Glauber dynamics of the Ising antiferromagnet in a field on the honeycomb lattice

Every site of the honeycomb lattice (each site has 3 neighbours) has a spin + or −. A configuration's weight has a factor 2/5 per bond with equal spins and 3 per +. At rate 1 each site is redrawn given the rest. Bound the generator's least nonzero decay rate Δ, for all large periodic systems whose sides are multiples of 6 cells.

All bounds and ranges are rounded outwards (lower limits down, upper ones up). The percentage width comes from the printed bounds.

Dobrushin's bound. A one-site difference between two coupled copies heals at rate 1. It spreads to a neighbour no faster than its influence, the total variation by which it changes that neighbour's law. So Δ ≥ 1 − Σ influence. Throughout, outside neighbours are treated as independent, even if shared or adjacent, which only adds cases. A site's law, as one neighbour (the partner) changes, with one row for each value of its odds:
other neighbours | odds +:− without the partner | P(+) if the partner is +, − | influence
++ | 12:25 | 24/149, 6/11 | 630/1639
+− | 3:1 | 6/11, 15/17 | 63/187
−− | 75:4 | 15/17, 375/383 | 630/6511
With the largest influences rounded up, 1 − (3·0.3844) is about −0.15, so it fails.

Pairs. Minus the generator is a sum H of projectors hₓ = 1 − (conditional average over site x), which commute unless adjacent, so H² ≥ H + Σ{h,h′} over bonds. Also {h,h′} ≥ −c(h + h′), with c the two sites' maximal correlation given the rest. The largest distinct values:
their odds without each other | joint weights | c²
12:25, 12:25 | [[144,750], [750,625]] | 472500²/(894·1375·894·1375) = 0.1477
So the largest c equals the largest influence, and this gains nothing on Dobrushin.

Clusters. A semidefinite program shares the products in H² among the bonds and the connected sets of k sites, so that each set's Σb{h,h′} + Σah is ≥ 0 for every boundary. Then Δ ≥ 1 − Σa, summed over the sets that contain a site.
k | shapes | boundary cases | Δ ≥ (each a constant) | Δ ≥ (each a depends on the neighbours) | unknowns in the latter | seconds
2 | 1 | 6 | fails (≈ −0.15) | fails (≈ −0.019) | 6 | 0.01
3 | 1 | 18 | fails (≈ −0.11) | 0.0213 | 20 | 0.04
4 | 2 | 37 | none | 0.0454 | 36 | 0.3
5 | 2 | 84 | 0.0121 | 0.0533 | 65 | 3
Without the positive products of non-neighbours, k = 5 gives 0.0162.

Upper bound. Δ ≤ ⟨H²⟩/⟨H⟩ for any test function. Take Σεₓuₓ, with u = 1, −1 on +, − and ε alternating in sign. With dₓ = hₓuₓ, the ratio is 1 + 2Σ_bonds Re(ε*ε′)⟨dd′⟩/Σ_sites |ε|²⟨d²⟩. Each average lies between its extremes over all boundary conditions of a surrounding patch:
patch | ⟨d²⟩ | ⟨dd′⟩ | Δ ≤
6 sites (0.01 s) | 0.316 to 0.764 | 0.095 to 0.289 | 0.627
10 sites (0.01 s) | 0.346 to 0.696 | 0.109 to 0.258 | 0.531
14 sites (0.02 s) | 0.4 to 0.659 | 0.122 to 0.22 | 0.445
20 sites (0.5 s) | 0.465 to 0.652 | 0.136 to 0.211 | 0.375
Per cell, the last is 1 + (−6·0.136)/(2·0.652). So 0.0533 ≤ Δ ≤ 0.375, a width of 86% of the upper bound.